Binary alloy on the bcc lattice, with V₁, V₂ and W

The infinite bcc lattice consists of the integer points (x, y, z) with all three coordinates even or all odd, with metric R² = x² + y² + z². Each site has an occupation n = 0 or 1, and H = Σ V nᵢnⱼ + Σ W nᵢnⱼnₖ, counting each pair once, with couplings labelled by symmetry class. A solute atom has n = 1, and a host atom n = 0. W acts on every image of the right triangle (0,0,0), (2,0,0), (0,2,0) (12 per site).

class | R² | example | pairs per site
1 | 3 | (0,0,0) to (1,1,1) | 4
2 | 4 | (0,0,0) to (2,0,0) | 3

Bound the least energy per site E₀ at each concentration θ from 0 to 1/2, for (V₁, V₂, W) = (10, 2, 1) and (5, −2, 1).

With spatial averages θ = ⟨n⟩, P = ⟨nᵢnⱼ⟩ and T = ⟨nᵢnⱼnₖ⟩, the energy per site is E = 4V₁P₁ + 3V₂P₂ + 12WT. An inequality that holds in every state of a small cluster can be averaged over all the cluster's symmetry images. That makes it a linear constraint on these moments in any configuration, periodic or not. Below, a, b, c, … are the values on a cluster's sites, in order, and brackets give the classes of their pairs. Coexisting domains of two structures attain the chord between their points (θ, E). Kanamori's method proves a chord to be E₀ by writing E minus the chord as a sum of nonnegative terms.

For (10, 2, 1), E = 40P₁ + 6P₂ + 12T. A search of periodic cells suggests these structures, with moments (θ, P₁, P₂, T):
I: the pure host; (0, 0, 0, 0); E = 0
II: solute atoms only where x + y + z ≡ 0 mod 4 (4-site cell, D0₃ order); (1/4, 0, 0, 0); E = 0
III: solute atoms only at (0,0,0), (2,0,0), (0,2,0), with periods (2,2,2), (2,−2,2), (−2,2,2) (8-site cell, space group Im-3m); (3/8, 0, 1/4, 1/8); E = 3
IV: solute atoms only where x ≡ 0 mod 2 (2-site cell, B2 order); (1/2, 0, 1/2, 1/2); E = 9

Chord I–II is exact, as E = 40P₁ + 6P₂ + 12T ≥ 0.
On the octahedron a (1,1,−1), b (0,0,0), c (2,0,0), d (0,2,0), e (2,2,0), f (1,1,1), add these lines, whose means follow the arrows:
  −(b + c + d + e) − 2(a + f) → −8θ
  ab + ac + ad + ae + bf + cf + df + ef → 8P₁
  2af → 2P₂
  bcd + bce + bde + cde → 4T
Over 2⁶ states the least sum is −2, so L₁ = 1 − 4θ + 4P₁ + P₂ + 2T ≥ 0.
Chord II–III is exact, as E − (24θ − 6) = 6L₁ + 16P₁ ≥ 0.
On the tetrahedron a (0,0,0), b (2,0,0), c (1,−1,1), d (1,1,1) [ac, ad, bc, bd in class 1; ab, cd in 2], the integer N = a+b+c+d has ⟨N⟩ = 4θ and ⟨N²⟩ = 4θ + 8P₁ + 4P₂, so (N−1)(N−2) ≥ 0 gives L₂ = 1 − 4θ + 4P₁ + 2P₂ ≥ 0.
On a (1,1,−1), b (0,0,0), c (2,0,0), d (0,2,0), e (1,−1,1), f (−1,1,1), g (1,1,1), k (0,0,2), add:
  −2(a + c + d + e + f + k) − 3(b + g) → −18θ
  2bg + ab + ac + ad + be + bf + ce + cg + df + dg + ek + fk + gk → 14P₁
  aeg + afg + bcd + bck + bdk + efg → 6T
Over 2⁸ states the least sum is −6, so L₃ = 3 − 9θ + 7P₁ + 3T ≥ 0.
Chord III–IV is exact, as E − (48θ − 15) = 3L₂ + 4L₃ ≥ 0.

The formation energies E − 58θ are −29/2 (II), −75/4 (III) and −20 (IV). A linear program at fixed θ also bounds E₀, starting from the range that the one-site moment leaves each term alone (Fréchet's inequalities). The table gives its bound at the θ of II, III and IV as larger clusters are admitted, and the worst gap there, relative to the 525/128 by which III beats a random arrangement with the same θ, which has E = 909/128.

θ | 1/4 | 3/8 | 1/2 | gap
each term alone (Fréchet) | 0 | 0 | 0 | 219%
plus L on ≤ 4 sites | 0 | 3/2 | 3 | 146%
plus L on ≤ 6 sites | 0 | 3 | 6 | 73%
plus L on ≤ 8 sites | 0 | 3 | 9 | 0

For (5, −2, 1), E = 20P₁ − 6P₂ + 12T. The candidates are:
I: θ = 0, E = 0
V: solute atoms only at (0,0,0), with periods (0,2,0), (2,0,2), (2,0,−2) (4-site cell, space group P4/mmm); (1/4, 0, 1/12, 0); E = −1/2
III: θ = 3/8, E = 0
IV: θ = 1/2, E = 3

On the tetrahedron a (0,0,0), b (2,0,0), c (0,2,0), d (0,0,2) [ab, ac, ad in class 2; abc, abd, acd in T], L₄ = ⟨abcd + a(1−b)(1−c)(1−d)⟩ = θ − 3P₂ + 3T ≥ 0.
Chord I–V is exact, as E + 2θ = 2L₄ + 20P₁ + 6T ≥ 0.
On a (0,0,0), b (2,0,0), c (0,2,0), d (2,2,0), e (1,−1,1), f (−1,1,1), g (1,1,1), k (3,1,1), l (1,3,1), m (0,0,2), o (2,0,2), p (0,2,2), r (2,2,2), add:
  −2(e + f + k + l) − 4g → −12θ
  ae + af + ag + be + bg + bk + cf + cg + cl + dg + dk + dl + em + eo + fm + fp + gm + go + gp + gr + ko + kr + lp + lr → 24P₁
  2(eg + fg + gk + gl) − (am + bo + cp + dr) − 2(ab + ac + bd + cd + mo + mp + or + pr) → −12P₂
  ef + ek + fl + kl − (ad + bc + mr + op) → 0, in a further class 3, with R² = 8
  2(abc + abd + acd + bcd + mop + mor + mpr + opr) + abm + abo + acm + acp + amo + amp + bdo + bdr + bmo + bor + cdp + cdr + cmp + cpr + dor + dpr − (efg + egk + fgl + gkl) → 28T
Over 2¹³ states the least sum is −4, so L₅ = 1 − 3θ + 6P₁ − 3P₂ + 7T ≥ 0.
Chord V–III is exact, as E − (4θ − 3/2) = (1/2)L₄ + (3/2)L₅ + 11P₁ ≥ 0.
On the sites of L₃, add:
  −2(a + c + d + e + f + k) → −12θ
  ab + ac + ad + be + bf + ce + cg + df + dg + ek + fk + gk → 12P₁
  −2(ag + bc + bd + bk + eg + fg) → −12P₂
  2(aeg + afg + bcd + bck + bdk + efg) → 12T
Over 2⁸ states the least sum is −6, so L₆ = 1 − 2θ + 2P₁ − 2P₂ + 2T ≥ 0.
Chord III–IV is exact, as E − (24θ − 9) = 2L₃ + 3L₆ ≥ 0.
The formation energies E − 26θ are −7 (V), −39/4 (III) and −10 (IV).

The searches whose results were kept took 0.8 s, with candidate clusters and inequalities already listed.